Confining the equilibrium size of ¹Σg⁺ in two electrons on five charges 3/4 (line)

Two electrons move in the continuum around fixed point charges: X(1), X(2), X(3), X(4) and X(5) lie on a line in that order, with spacing R. In atomic units Ĥ = h₁ + h₂ + 1/r₁₂ + C/R, with h = −∇²/2 − (3/4)/r_X(1) − (3/4)/r_X(2) − (3/4)/r_X(3) − (3/4)/r_X(4) − (3/4)/r_X(5). Here C/R is the centres' exact repulsion, so C is 4·(9/16)/1 + 3·(9/16)/2 + 2·(9/16)/3 + (9/16)/4 = 3.609375. The point group is D∞h, of whose rotations about the z axis only multiples of 45° are used to sort the states. E(R) is the lowest level in ¹Σg⁺ (totally symmetric). Where is its minimum, with the shape held fixed?

Bounds are rounded outwards (lower ones down, upper ones up), C is rounded down in the bound for small R, and each chord's constant term comes from its rounded slope. Gaps and percentages come from the printed numbers, and the gaps are rounded up.

At each size, h is replaced by certified lower bounds on its levels, and 1/r₁₂ by the smaller (Q r₁₂ Q)⁻¹ on a set Q of orbital pairs. That is Bazley's lower bound on E, and it also gives a ρ below the next level. A normalized ψ of K correlated Gaussians gives the upper bound λ, with residual r = (Ĥ − λ)ψ. For a shift c that makes Ĥ + c positive, (Ĥ − E)(Ĥ − ρ)/(Ĥ + c) ≥ 0. This weighted form of Temple's inequality puts E within the gap μ(ρ + c)/(ρ − λ) of λ, for a certified μ ≥ ⟨r|(Ĥ + c)⁻¹|r⟩, rounded up far enough to cover the rounding of λ. An uncertified scan with a small basis locates the well and guides the choice of sizes. At R = 2.67, where ρ = −0.468 and c = 2.179:

K | λ | weighted gap
8 | −0.646 | 0.0244·1.711/0.178 ≤ 0.235
16 | −0.6553 | 0.00766·1.711/0.1873 ≤ 0.0700
32 | −0.6579 | 0.00173·1.711/0.1899 ≤ 0.0156
64 | −0.65856 | 0.000238·1.711/0.19056 ≤ 0.00214
128 | −0.658641 | 2.30×10⁻⁵·1.711/0.190641 ≤ 0.000207
256 | −0.6586489 | 2.12×10⁻⁶·1.711/0.1906489 ≤ 0.0000191

The well's lowest upper bound is U = −0.6586489, at R = 2.67. Other sizes, each with its own c, can do with fewer Gaussians where they lie well above that:

R | Bazley | ρ | K | λ | weighted gap | best lower bound L | seconds
1 | −0.2463 | 0.598 | 8 | −0.2145 | 0.0234·3.289/0.8125 ≤ 0.0948 | −0.2463 | 8.1
1.9 | −0.6368 | −0.324 | 64 | −0.62665 | 0.000209·1.887/0.30265 ≤ 0.00131 | −0.62796 | 16
2.4 | −0.6599 | −0.438 | 128 | −0.655927 | 2.11×10⁻⁵·1.729/0.217927 ≤ 0.000168 | −0.656095 | 18
2.58 | −0.6619 | −0.460 | 256 | −0.6583526 | 2.13×10⁻⁶·1.712/0.1983526 ≤ 0.0000184 | −0.6583710 | 75
2.64 | −0.6615 | −0.465 | 256 | −0.6586074 | 1.90×10⁻⁶·1.718/0.1936074 ≤ 0.0000169 | −0.6586243 | 72
2.67 | −0.6616 | −0.468 | 256 | −0.6586489 | 2.12×10⁻⁶·1.711/0.1906489 ≤ 0.0000191 | −0.6586680 | 74
2.715 | −0.6615 | −0.472 | 256 | −0.6586133 | 2.07×10⁻⁶·1.709/0.1866133 ≤ 0.0000190 | −0.6586323 | 72
2.77 | −0.6618 | −0.477 | 256 | −0.6584235 | 2.14×10⁻⁶·1.71/0.1814235 ≤ 0.0000202 | −0.6584437 | 67
2.95 | −0.6596 | −0.491 | 256 | −0.6568682 | 2.54×10⁻⁶·1.696/0.1658682 ≤ 0.0000260 | −0.6568942 | 77
3.5 | −0.6481 | −0.512 | 64 | −0.64671 | 0.000255·1.727/0.13471 ≤ 0.00327 | −0.6481 | 22
5 | −0.6137 | −0.530 | 16 | −0.6100 | 0.00546·1.839/0.0800 ≤ 0.1256 | −0.6137 | 21
9 | −0.5793 | −0.542 | 8 | −0.5781 | 0.000735·2.357/0.0361 ≤ 0.0480 | −0.5793 | 18
17 | −0.5710 | −0.550 | 8 | −0.57062 | 0.000350·2.538/0.02062 ≤ 0.04308 | −0.5710 | 20
33 | −0.5669 | −0.556 | 8 | −0.56661 | 0.000346·2.635/0.01061 ≤ 0.08593 | −0.5669 | 21
65 | −0.5648 | −0.560 | 8 | −0.56451 | 0.000345·2.685/0.00451 ≤ 0.20540 | −0.5648 | 16

Scaling lengths by R turns R²Ĥ into a kinetic energy plus R times a fixed potential, so R²E is concave and lies above its chords. Between sizes a and b, R²(E − U) is therefore at least its own chord less |U|(R − a)(b − R). Give each size with L > U the reach w = R√((L − U)/|U|), rounded down. By Cauchy–Schwarz, E stays above U between two sizes whose reaches add up to more than the step between them:

R | L − U | w | w + next w, against the step
1 | 0.4123489 | 0.791 | 1.201 > 0.9
1.9 | 0.0306889 | 0.41 | 0.559 > 0.5
2.4 | 0.0025539 | 0.149 | 0.2019 > 0.18
2.58 | 0.0002779 | 0.0529 | 0.069 > 0.06
2.64 | 0.0000246 | 0.0161 | —
2.67 | −0.0000191 | no reach | —
2.715 | 0.0000166 | 0.0136 | 0.0624 > 0.055
2.77 | 0.0002052 | 0.0488 | 0.2008 > 0.18
2.95 | 0.0017547 | 0.152 | 0.594 > 0.55
3.5 | 0.0105489 | 0.442 | 1.742 > 1.5
5 | 0.0449489 | 1.3 | 4.42 > 4
9 | 0.0793489 | 3.12 | 9.32 > 8
17 | 0.0876489 | 6.2 | 18.5 > 16
33 | 0.0917489 | 12.3 | 36.8 > 32
65 | 0.0938489 | 24.5 | —

For small R, uniting the centres and dropping the electrons' repulsion (1s², charge 15/4) gives E ≥ −14.0625 + 3.6093/R, which is at least 3.98 up to R = 0.2. Its reach there is 0.53, and 1.321 > 0.8 joins it to R = 1. For large R, the lowest level of h is above −0.3160 at R = 65 and never falls on stretching (Lieb and Simon), so from there on E ≥ −0.6320 > U. Over all R, then, E is lowest between R = 2.64 and 2.715 (±1.4%). The chords there, rounded down to R²E ≥ 4.6699259 − 3.5076795R and 4.7591036 − 3.5410794R, keep E above −0.658673 and −0.658698, so that minimum is in [−0.658698, −0.6586489]. The minimum is between 0.0961489 and 0.096198 below separated centres with one 1s electron on a charge 3/4 and one 1s electron on another charge 3/4 (−9/32 − 9/32 = −0.5625), a depth known to ±0.026%. Other ways of breaking up, or of changing shape, may lie lower. Bazley's bounds alone first exceed U at R = 1.9 and 3.5, going outwards.